Lehmann's bounds on three ¹Σ⁺ levels of two electrons on charges 5/2 and 1/2 at R = 3 bohr

Two electrons move in the continuum around fixed point charges: X(1) and X(2) are a distance R apart, where R = 3. In atomic units Ĥ = h₁ + h₂ + 1/r₁₂, with h = −∇²/2 − (5/2)/r_X(1) − (1/2)/r_X(2). Energies omit the Coulomb energy among the centres, (5/4)/3 ≈ 0.417. The point group is C∞v, of whose rotations about the z axis only multiples of 45° are used to sort the states. In the sector ¹Σ⁺ (totally symmetric), the levels are E₀ ≤ E₁ ≤ …, with each multiplet counted once. Enclose the lowest few together.

Energy bounds are rounded outwards (lower ones and ρ down, upper ones up), and certified gaps are rounded up. Heights above E₀ and their percentages come from the printed bounds.

The states of h below −0.23 are counted by the eigenvalues above 1 of its Birman–Schwinger kernel. Expanding that in 1300 Sturmians, with a bound on the rest, shows that eigenvalue number 31 is at most 0.921, so there are only 30: 10×σ + 6×π + 3×δ + φ. Gaussian orbitals |i⟩ approximate those, and 6×σ + 3×π + δ more allow for correlation. Bounds on their residuals prove h ≥ Σ eᵢ|i⟩⟨i| − 0.23(1 − P), where P projects on all 44. These are the main ones used below, with their radius about the centre of charge, their mean inverse distance from each kind of centre (which shows where they sit) and their e:

orbital | √⟨r²⟩ | ⟨1/r_X(1)⟩ | ⟨1/r_X(2)⟩ | e
1σ | 0.851 | 2.50 | 0.33 | −3.2921
2σ | 2.14 | 0.59 | 0.59 | −1.0431
3σ | 2.65 | 0.64 | 0.24 | −0.8980
4σ | 3.5 | 0.39 | 0.59 | −0.5882
5σ | 4.7 | 0.29 | 0.28 | −0.4734
6σ | 5.6 | 0.29 | 0.15 | −0.4230
7σ | 7.0 | 0.20 | 0.26 | −0.3107

Without repulsion a configuration has its bare energy, the sum of its e. A state with an electron outside P is only known to lie above −3.2921 − 0.23 = −3.5221, a ceiling on every bound from these orbitals. Bazley's projection restores part of the repulsion: by Cauchy–Schwarz, 1/r₁₂ is at least the operator that is (Q r₁₂ Q)⁻¹ on a set Q of configurations and 0 elsewhere, so that replacement lowers every level.

Alone in Q, a configuration is lifted by 1/⟨r₁₂⟩, which is less than its true ⟨1/r₁₂⟩, while the others stay at their bare energies. The lowest few are:

sector | configuration | bare | ⟨r₁₂⟩ | bare + 1/⟨r₁₂⟩ | ⟨1/r₁₂⟩
¹Σ⁺ | (1σ)² | −3.2921 − 3.2921 = −6.5842 | 0.8751 | −5.44 | 1.56
¹Σ⁺ | 1σ 2σ | −3.2921 − 1.0431 = −4.3352 | 2.286 | −3.90 | 0.591
¹Σ⁺ | 1σ 3σ | −3.2921 − 0.8980 = −4.1901 | 2.261 | −3.75 | 0.619
¹Σ⁺ | 1σ 4σ | −3.2921 − 0.5882 = −3.8803 | 3.509 | −3.60 | 0.393
¹Σ⁺ | 1σ 5σ | −3.2921 − 0.4734 = −3.7655 | 4.530 | −3.54 | 0.287
¹Σ⁺ | 1σ 6σ | −3.2921 − 0.4230 = −3.7151 | 4.956 | −3.51 | 0.287
¹Σ⁺ | 1σ 7σ | −3.2921 − 0.3107 = −3.6028 | 6.784 | −3.46 | 0.200

That projection supplies a ρ ≤ Eₙ. Take the lowest n Ritz functions ψ of K correlated Gaussians, with upper bounds λ and residuals r = (Ĥ − λ)ψ. If their matrix of (Ĥ − x)(Ĥ − ρ) has k negative eigenvalues, then at least k levels lie between x and ρ, so Eₙ₋ₖ > x. That is Lehmann's bound. Even with half its kinetic energy, h is certified to stay above −6.7. So with T the electrons' kinetic energy and any s > 0, Ĥ + c ≥ (T + s)/2 for c = 13.4 + s/2. Dividing the product by Ĥ + c gives a weighted bound, in which (ρ + c)μ takes the place of ‖r‖² when x is near λ, for a certified μ ≥ 2⟨r|(T + s)⁻¹|r⟩. For comparison, "one by one" estimates the gap from applying that to single functions from the top down, each taking as its ρ the better of the result for the level above and Bazley's bound on it.

¹Σ⁺ has 16·17/2 (σ⊗σ) + 9·10/2 (π⊗π) + 4·5/2 (δ⊗δ) + 1·2/2 (φ⊗φ) = 192 configurations. With Q made from the lowest orbitals:

orbitals | size of Q | E₀ ≥ | E₁ ≥ | E₂ ≥ | E₃ ≥
1 | 1 | −5.4416 | −4.3352 | −4.1901 | −3.8803
2 | 3 | −5.4312 | −4.1901 | −3.8879 | −3.8803
4 | 4 | −5.4287 | −4.1901 | −3.8867 | −3.8803
5 | 7 | −5.4122 | −3.8879 | −3.8803 | −3.7655
8 | 13 | −5.4088 | −3.8872 | −3.7655 | −3.7256
13 | 22 | −5.4056 | −3.8828 | −3.7255 | −3.7151
18 | 47 | −5.4007 | −3.8818 | −3.7243 | −3.5620
30 | 83 | −5.3977 | −3.8805 | −3.7228 | −3.5585
37 | 134 | −5.3658 | −3.8717 | −3.7129 | −3.5538
44 | 192 | −5.2431 | −3.8590 | −3.6976 | −3.5458

Take n = 3, ρ = −3.546, s = 5 and c = 15.9. In brackets is each Ritz value's gap to its weighted lower bound, with both rounded outwards:

K | λ₀ | λ₁ | λ₂ | seconds
12 | −5.158 (2.790) | −3.819 (1.667) | −3.655 (1.236) | 0.2
24 | −5.173 (0.043) | −3.842 (0.685) | −3.686 (0.499) | 0.5
48 | −5.1757 (0.0061) | −3.8521 (0.0786) | −3.6906 (0.0952) | 1.2
96 | −5.17603 (0.00060) | −3.8531 (0.0068) | −3.6912 (0.0083) | 3.8
192 | −5.176062 (0.000087) | −3.85317 (0.00059) | −3.6912 (0.0011) | 13
384 | −5.1760660 (0.0000062) | −3.85318 (0.00011) | −3.69125 (0.00021) | 47

At K = 384, the certified gaps compare with the estimates from the matrix's diagonal alone:

level | ‖r‖²/(ρ − λ) | unweighted gap | μ(ρ + c)/(ρ − λ) | weighted gap | one by one
E₀ | 0.175/1.6300660 ≈ 0.11 | 0.12 | 8.06×10⁻⁷·12.354/1.6300660 ≈ 6.1×10⁻⁶ | 0.0000062 | 7.3×10⁻⁶
E₁ | 0.228/0.30718 ≈ 0.74 | 1.5 | 2.60×10⁻⁶·12.354/0.30718 ≈ 0.00010 | 0.00011 | 0.00020
E₂ | 0.231/0.14525 ≈ 1.6 | 0.91 | 2.36×10⁻⁶·12.354/0.14525 ≈ 0.00020 | 0.00021 | 0.00020

level | leading configurations (uncertified) | best enclosure | height above E₀
E₀ | (1σ)² 95% | [−5.1760722, −5.1760660] | —
E₁ | 1σ 2σ 80%, 1σ 4σ 12% | [−3.85329, −3.85318] | [1.3227760, 1.3228922] (±0.0044%)
E₂ | 1σ 3σ 73%, 1σ 6σ 20% | [−3.69146, −3.69125] | [1.4846060, 1.4848222] (±0.0073%)